Ground-state bootstrap of three coupled Kerr oscillators with two-photon driving

Bosonic modes a, b and c have, with no cut-off on the number of quanta,
  H = a†²a² − a†a + 0.5b†²b² − b†b + c†²c² + 2c†c + 0.5(c†² + c²) + a†b†ab + 0.5(a†b†c + c†ab).
Bound its lowest eigenvalue E₀ on both sides.

Bounds are rounded outwards (lower ones down, upper ones up). Widths, growth factors and percentages come from the printed numbers.

H conserves a†a − b†b. Means are taken in a ground state, averaged over all phase rotations that fix H and complex conjugation, so they are real. The equations of motion are
  [a, H] = 2a†a² + b†ab + 0.5b†c − a
  [b, H] = a†ab + b†b² + 0.5a†c − b
  [c, H] = 2c†c² + 0.5ab + c† + 2c
Stationarity, ⟨[O, H]⟩ = 0, gives
  O = c²: 4⟨c†c³⟩ + ⟨abc⟩ + 6⟨c²⟩ + 2⟨c†c⟩ + 1 = 0
  O = c†ab: 3⟨a†c†a²b⟩ + 2⟨b†c†ab²⟩ − 2⟨c†²abc⟩ − 0.5⟨a†b†ab⟩ + 0.5⟨a†c†ac⟩ + 0.5⟨b†c†bc⟩ − ⟨abc⟩ − 3⟨c†ab⟩ + 0.5⟨c†c⟩ = 0
No operator lowers the ground energy, so ⟨O†[H, O]⟩ ≥ 0:
  O = a: −2⟨a†²a²⟩ − ⟨a†b†ab⟩ − 0.5⟨c†ab⟩ + ⟨a†a⟩ ≥ 0
  O = a†: 2⟨a†²a²⟩ + ⟨a†b†ab⟩ + 0.5⟨c†ab⟩ + 3⟨a†a⟩ + ⟨b†b⟩ − 1 ≥ 0
  O = b: −⟨a†b†ab⟩ − ⟨b†²b²⟩ − 0.5⟨c†ab⟩ + ⟨b†b⟩ ≥ 0
  O = b†: ⟨a†b†ab⟩ + ⟨b†²b²⟩ + 0.5⟨c†ab⟩ + ⟨a†a⟩ + ⟨b†b⟩ − 1 ≥ 0
  O = a†a: −0.5⟨c†ab⟩ ≥ 0
  O = a†b: ⟨a†²b†a²b⟩ − 0.5⟨a†c†a²b⟩ + 0.5⟨b†c†ab²⟩ + 2⟨a†b†ab⟩ − ⟨c†ab⟩ ≥ 0

For a short certificate, H equals −1.3 + 0.064256(b†²)(b²) + Σ v†Gv, where the positive pivots of G's Gaussian elimination show that it is a sum of squares:
  v = (c², b†b, a†a, 1), G = [1, 0, 0, 0.215; 0, 0.435, 0.43152, −0.720468; 0, 0.43152, 0.431, −0.71698; 0.215, −0.720468, −0.71698, 1.253652], pivots ≈ 1.0, 0.44, 0.0029, 0.012
    v†Gv = 0.431a†²a² + 0.86304a†b†ab + 0.435b†²b² + c†²c² − 1.00296a†a − 1.005936b†b + 0.215(c†² + c²) + 1.253652
  v = (ab, a†b†, c, c†), G = [0.134, −0.0193, 0.511, 0.0741; −0.0193, 0.00296, −0.0741, −0.011; 0.511, −0.0741, 1.9581, 0.285; 0.0741, −0.011, 0.285, 0.0419], pivots ≈ 0.13, 1.8×10⁻⁴, 0.0080, 4.4×10⁻⁵
    v†Gv = −0.0193(a†²b†² + a²b²) + 0.13696a†b†ab + 0.5(a†b†c + c†ab) + 0.00296a†a + 0.00296b†b + 0.285(c†² + c²) + 2c†c + 0.04486
  v = (a², b†²), G = [0.569, 0.0193; 0.0193, 0.000744], pivots ≈ 0.57, 8.9×10⁻⁵
    v†Gv = 0.569a†²a² + 0.0193(a†²b†² + a²b²) + 0.000744b†²b² + 0.002976b†b + 0.001488
So E₀ ≥ −1.3. With squares only, the optimum has ⟨(a†a + b†b + c†c − 1)(a†a + b†b + c†c − 2)⟩ = −0.066, which no whole number of quanta allows. Imposing the sign of such products, near the mean numbers that diagonalization gives for the Kerr modes and their total, closes 1.6% of its distance from the best upper bound found below.

By themselves, squares O†O with O above degree 2 add nothing, since their leading terms can't cancel. They count in the rows that impose both ⟨O†O⟩ ≥ 0 and ⟨O†[H, O]⟩ ≥ 0, which do not use the products. The table has the least and greatest ⟨H⟩ that the constraints allow, for all O up to a degree, from exactly checked semidefinite duals. The width between them is relative to 0.653, the best upper bound's gain over the best coherent state, whose energy is about −0.521.

constraints | free moments | lower | upper | width | seconds
squares only | 17 | −1.2851 | none | — | 0.1
squares and such products | 17 | −1.2833 | none | — | 0.2
both, degree 2 | 33 | −1.2851 | −0.372 | 1.4 | 0.2
both, degree 3 | 82 | −1.223 | −1.018 | 0.31 | 0.9
both, degree 4 | 162 | −1.174182111 | −1.17382 | 5.5×10⁻⁴ | 10

A trial state with 18 oscillator states a mode gives E₀ ≤ −1.174182099. With constraints left out at degree 3, each bound's distance from the opposite end of the best interval, [−1.174182111, −1.174182099], grows by the factor in brackets:

restriction | lower | upper
O above degree 2 only annihilates | −1.275 (×2.1) | −0.378 (×5.1)
O above degree 2 has at most one creation operator | −1.253 (×1.6) | −0.380 (×5.1)
no O above degree 2 mixes modes | −1.285 (×2.3) | −0.517 (×4.2)
⟨O†[H, O]⟩ ≥ 0 only to degree 2, stationarity kept | −1.227 (×1.1) | −0.380 (×5.1)
⟨O†O⟩ only to degree 2 | −1.285 (×2.3) | −0.911 (×1.7)

With ⟨H⟩ at most the trial state's energy, the constraints bound other means, beside uncertified values.

mean of | certified at degree 3 | an optimum with squares only
a†a | [0.009, 1.00] | 0.83
b†b | [0.3, 1.8] | 0.83
c†c | [0.033, 0.065] | 0.084
a†²a² | [0.00004, 0.092] | 0.0050
a†b†ab | [0.009, 0.98] | 0.55

The best coherent state, rounded to a = 0.3 + 0.2i, b = −0.5 − 0.8i and c = 0.2i, gives E₀ ≤ −0.517. On the Fock states |0, 0, 1⟩, |0, 0, 3⟩, |1, 1, 0⟩, |1, 1, 2⟩, |2, 2, 1⟩,
  H = [2, 0.5√6, 0.5, 0, 0; 0.5√6, 12, 0, 0.5√3, 0; 0.5, 0, −1, 0.5√2, 0; 0, 0.5√3, 0.5√2, 5, √2; 0, 0, 0, √2, 5],
and the vector (−0.17, 0.02, 1, −0.12, 0.03) gives E₀ ≤ −1.1710.